Lower bounds from spin-reflection positivity for the diphenylmethyl radical in the Pariser–Parr–Pople model

The molecule is C₁₃H₁₁, with the SMILES [CH](c1ccccc1)c1ccccc1. Its 13 carbons, numbered in that order, have one π orbital each, and the 14 bonds are 1–2–…–7, 8–9–10–11–12–13, 1–8, 2–7 and 8–13. The Hamiltonian is H = −t Σ hᵢⱼ + U Σ nᵢ↑nᵢ↓ + Σ Vᵢⱼ(nᵢ − 1)(nⱼ − 1), where hᵢⱼ = Σσ (c†ᵢσ cⱼσ + h.c.) hops along a bond. Here t = 2.4 eV and U = 11.26 eV. The geometry is idealized as flat, with bonds of 1.4 Å, regular rings, radial bonds from the rings and 120° angles in the chains; 8–1–2–3 and 2–1–8–13 are trans. The last sum has each pair of atoms once. At r Å apart, Vᵢⱼ is Ohno's form U/√(1 + (Ur/14.4)²) rounded to 0.01 eV, which at the shortest distances gives 7.59 eV at 1.40 Å, 5.25 eV at 2.425 Å and 4.68 eV at 2.80 Å.

E(M) is the lowest energy of this finite lattice model with 13 π electrons and Sᶻ = M, that is, with total spin at least M. We certify these energies and the spin gap.

Bounds are rounded outwards (lower ones down, upper ones up), unless marked ≈. Differences and percentages come from the printed numbers, and errors marked < are rounded up.

Atoms 1, 3, 5, 7, 9, 11 and 13 form one sublattice, against six in the other, and we start from half the difference, M = 1/2. Exchange particles and holes for the down spins, with a sign on one sublattice. A state becomes a 1716×1716 matrix W, indexed by the occupations a of seven up electrons and b of seven down holes. H acts as L(W) = TW + WT + D∘W, where T is the spinless hopping, ∘ multiplies entries, and D(a, b) = ½Σᵢⱼ Vᵢⱼ(aᵢ − bᵢ)(aⱼ − bⱼ) with Vᵢᵢ = 11.26 eV. Moving one electron from atom 1 to 2 costs D = 11.26 − 7.59 = 3.67 eV. The matrix V has no eigenvalue below 1.75 eV, so the cross term −a·Vb is minus a Gram matrix.

Replacing a Hermitian W by |W| can't raise that term and changes no other, so some lowest state has W₀ ⪰ 0 (Lieb). If W ≻ 0 and L(W) ⪰ eW, then E(1/2) tr(W₀W) = tr(W₀L(W)) ≥ e tr(W₀W). This matrix form of Barta's bound needs only 1716×1716 factorizations for 2,944,656 amplitudes. The Hückel levels are ±5.367, ±4.800, ±3.394, ±2.400 (three times) and 0 eV. W = 1 has L(W) = 2T, so the lowest seven give e ≈ 2×(−20.761) = −41.522 eV. The best determinant found gives −28.58578 eV and a converged Lanczos vector −30.21192 eV. Errors below are measured from the latter, as shares of the correlation energy between the two, 1.62614 eV.

The matrix exp(−βT) is a projected spin-density-wave state, and multiplying its entries by exp(−gD), a Jastrow factor, keeps it positive (β and g are in 1/eV). With tr W² = 1 and δ = 10⁻⁷ added to the diagonal, the largest e and the Rayleigh quotient bracket E(1/2) (a dash is below −100):

β | g = 0 | g = 0.05 | g = 0.07
0.5 | [–, −28.6] | [−34.6, −29.1] | [−31.18, −28.9]
1 | [–, −28.4] | [−66, −29.88] | [−50, −30.06]
3 | [–, −28.2] | [–, −29.76] | [–, −29.99]

The best lower bound here, at β = 0.5 and g = 0.07, errs by 60%, and the best upper bound, at β = 1 and g = 0.07, by 9.3%. The latter state's own lower bound is worse than that of W = 1. Lanczos vectors grown from W = 1 needn't be positive, so δ is tuned for their lower bounds.

steps | least eigenvalue of W | δ | E(1/2) ≥ | error | E(1/2) ≤ | error
8 | −0.01 | 0.1 | −31.86 | 101% | −29.086 | 69%
16 | −0.002 | 0.03 | −33.73 | 216% | −30.2075 | 0.27%
32 | −3×10⁻⁶ | 3×10⁻⁵ | −30.39 | 11% | −30.21192 | <0.0007%

After 98 Lanczos steps, W's eigenvalues begin 0.940, 0.126, 0.120, 0.119 and 0.107, and 198 of the 1716 are below 10⁻⁷. With δ = 10⁻⁹ it proves −30.21193 ≤ E(1/2) ≤ −30.21192 eV, in 55 s. Other sectors go the same way.

M | size of W | free electrons | E(M) ≥ | E(M) ≤ | E(M) − E(M − 1)
1/2 | 1716 | −41.522 | −30.2120 | −30.2119 | –
3/2 | 1287 | −36.722 | −26.6151 | −26.6150 | [3.5968, 3.5970]
5/2 | 715 | −31.922 | −22.9205 | −22.9204 | [3.6945, 3.6947]
7/2 | 286 | −27.122 | −18.5291 | −18.5290 | [4.3913, 4.3915]
9/2 | 78 | −20.334 | −13.5960 | −13.5959 | [4.9330, 4.9332]
11/2 | 13 | −10.734 | −7.0744 | −7.0743 | [6.5215, 6.5217]
13/2 | 1 | 0.000 | 0.0000 | 0.0000 | [7.0743, 7.0744]

So the ground state is a doublet, and the lowest state of higher spin is 3.5968 to 3.5970 eV above it, against 4.800 eV for free electrons.